A two-dimensional acceptor with heavy–light hole mixing

In effective atomic units H = ½p² + 0.2[(p_x² − p_y²)σ_x + 2p_xp_yσ_y] − 2σ_z − 1/r, with Pauli matrices σ for the two hole subbands. Enclose E, the lowest level with F_z = L_z + σ_z = 3, in the 2D continuum.

Bounds are rounded outwards (lower ones down, upper ones up), and each ε up to which W ≥ 0 is proved is rounded down. Gaps and percentages come from the printed numbers.

The bands' inverse masses are 0.6 and 1.4. At p = 0 the states σ_z = 1, −1 have energies −2 and 2, so the lowest edge is E₀ = −2. The kinetic energy is ½p·Gp for a 4×4 matrix G, whose symmetric choice has eigenvalues 0.2, 1 (×2) and 1.8. The momenta commute, so 0.4iε_abσ_z can be added to G_ab for free, which makes them 0.6 (×3) and 2.2.

The kinetic energy is at least 0.3p², and the sector's lowest Coulomb level has n = 5/2, so E ≥ −1/(2·0.6·2.5²) − 2 ≥ −2.13334. From above, the trial function r² e^(−λr) with n, m, spin = 5/2, 2, ↑ has ⟨H⟩ = 0.5λ² − 0.4λ − 2, and λ = 0.4 gives E ≤ −2.08.

To prove E ≥ ε, show that H − ε has no negative eigenvalue. For a share t of the kinetic energy, write H − ε = [t(p² + λ²)/2 − 1/r] + W. The bracket is diagonal in the Sturmians, which are Coulomb functions with the common exponent λ and ⟨1/r⟩ = 1. Its entries are tλn − 1, with n = radial nodes + |m| + ½, so only the first few are negative. W is a sum of squares ‖Xψ‖². Projecting each Xψ on a few Sturmians can only lower it, and leaves a finite matrix (Bazley–Fox).

Take t = 0.59, λ = 0.59 and ε = −2.10269, so that W = ½p·(G − 0.59)p + diag(0.0000005, 4.0000005). Drop the last term, which is positive. Let c₁ to c₈ be ψ's coefficients on (n, m, spin) = (5/2, 2, ↑), (7/2, 2, ↑), (9/2, 2, ↑), (9/2, 4, ↓), (11/2, 2, ↑), (11/2, 4, ↓), (13/2, 2, ↑), (13/2, 4, ↓). The bracket is nonnegative on all others, and on these it gives
  −0.12975c₁² + 0.21835c₂² + 0.56645c₃² + 0.56645c₄² + 0.91455c₅² + 0.91455c₆² + 1.26265c₇² + 1.26265c₈².
Projected on n ≤ 11/2, the term in p·(G − t)p adds
  0.2988(c₁ + 0.4153c₂ − 0.08296c₃ − 1.301c₄ − 0.1549c₅ − 0.5299c₆ − 0.07965c₇ − 0.2154c₈)²
  + 0.3369(c₂ + 0.4220c₃ + 0.07780c₄ − 0.3729c₅ − 1.276c₆ − 0.1918c₇ − 0.5188c₈)²
  + 0.3094(c₃ + (20√7/287)c₄ + 0.01190c₅ + 0.003352c₆ − 0.4545c₇ − (16√35/77)c₈)²
  + 0.02562(c₄ + 0.2548c₆ − 0.03511c₈)²
  + 0.008796(c₅ + (20√3/123)c₆ + (√2/2)c₇ + 0.6298c₈)²
  + 0.02228(c₆ + (√5/5)c₈)²
  + 0.002950(c₇)²
  + 0.01741(c₈)².
The sum has the diagonal 0.169, 0.607, 0.938, 1.11, 0.977, 1.57, 1.35, 1.86. Eliminating c₈ down to c₁ gives the pivots 1.86, 1.32, 1.53, 0.954, 1.09, 0.802, 0.425, 0.021. With no negative pivots, E ≥ −2.10269.

Now every square is projected on n ≤ N + 1. The upper bound is Rayleigh–Ritz's on n ≤ N, with its own λ, and both are checked in interval arithmetic.
N | functions | λ | t | lower | upper | gap/binding | seconds, given λ
5/2 | 1 | 0.6 | 0.55 | −2.102 | −2.0800 | 0.27 | 0.03
7/2 | 2 | 0.6 | 0.46 | −2.0830 | −2.08000 | 0.037 | 0.03
9/2 | 4 | 0.65 | 0.38 | −2.08112 | −2.08035 | 0.0096 | 0.03
13/2 | 8 | 0.65 | 0.38 | −2.080548 | −2.080472 | 9.4e-4 | 0.03
17/2 | 12 | 0.8 | 0.25 | −2.0805026 | −2.0804939 | 1.1e-4 | 0.03
23/2 | 18 | 0.8 | 0.25 | −2.08049760 | −2.08049673 | 1.1e-5 | 0.03
31/2 | 26 | 1 | 0.16 | −2.080497033 | −2.080496963 | 8.7e-7 | 0.03
The binding energy obeys 0.080496963 ≤ E₀ − E ≤ 0.080497033, and relative gaps use its lower end. The earlier lower bounds fall short of the best upper one by 66% (heaviest mass) and 28% (the worked projection).

At N = 23/2 and λ = 0.8, a small t leaves more Sturmians with tλn < 1, and a large t makes W ≥ 0 fail sooner:
t | 1/(tλ) | W ≥ 0 is proved up to ε = | lower
0.03 | 41.7 | −2.00960 | none found
0.06 | 20.8 | −2.01920 | none found
0.1 | 12.5 | −2.03200 | −2.08049795
0.25 | 5.00 | −2.08000 | −2.08049760
0.42 | 2.98 | −2.13440 | −2.1345

The best Ritz function's moments (uncertified), with the first trial's in brackets, are ⟨1/r⟩ ≈ 0.162 (0.160), ⟨r⟩ ≈ 7.43 (7.50), ⟨p²⟩ ≈ 0.164 (0.160) and ⟨σ_z⟩ ≈ 1.00 (1.00). The weights of abs(m) = 2 and 4 are 0.99988 and 1.2e-4.

Varying the coefficient of −σ_z:
coefficient of −σ_z | E₀ | binding at least | at most
0 | 0 | 0.098813 | 0.098815
1 | −1 | 0.080968 | 0.080970
2 | −2 | 0.080496 | 0.080498
4 | −4 | 0.080251 | 0.080253
8 | −8 | 0.080126 | 0.080128

The sector's lowest level of H + gσ_z is concave in g, and its slope is the mean ⟨σ_z⟩. So the chords between lower bounds at ±g and E ≤ −2.080496963 enclose that mean.
g | lower at g | lower at −g | mean ≥ | ≤
0.6 | −1.480702099 | −2.680384759 | 0.99965 | 0.99982
0.06 | −2.020511979 | −2.140482936 | 0.999749 | 0.999767
0.006 | −2.074498488 | −2.086495586 | 0.999745 | 0.999771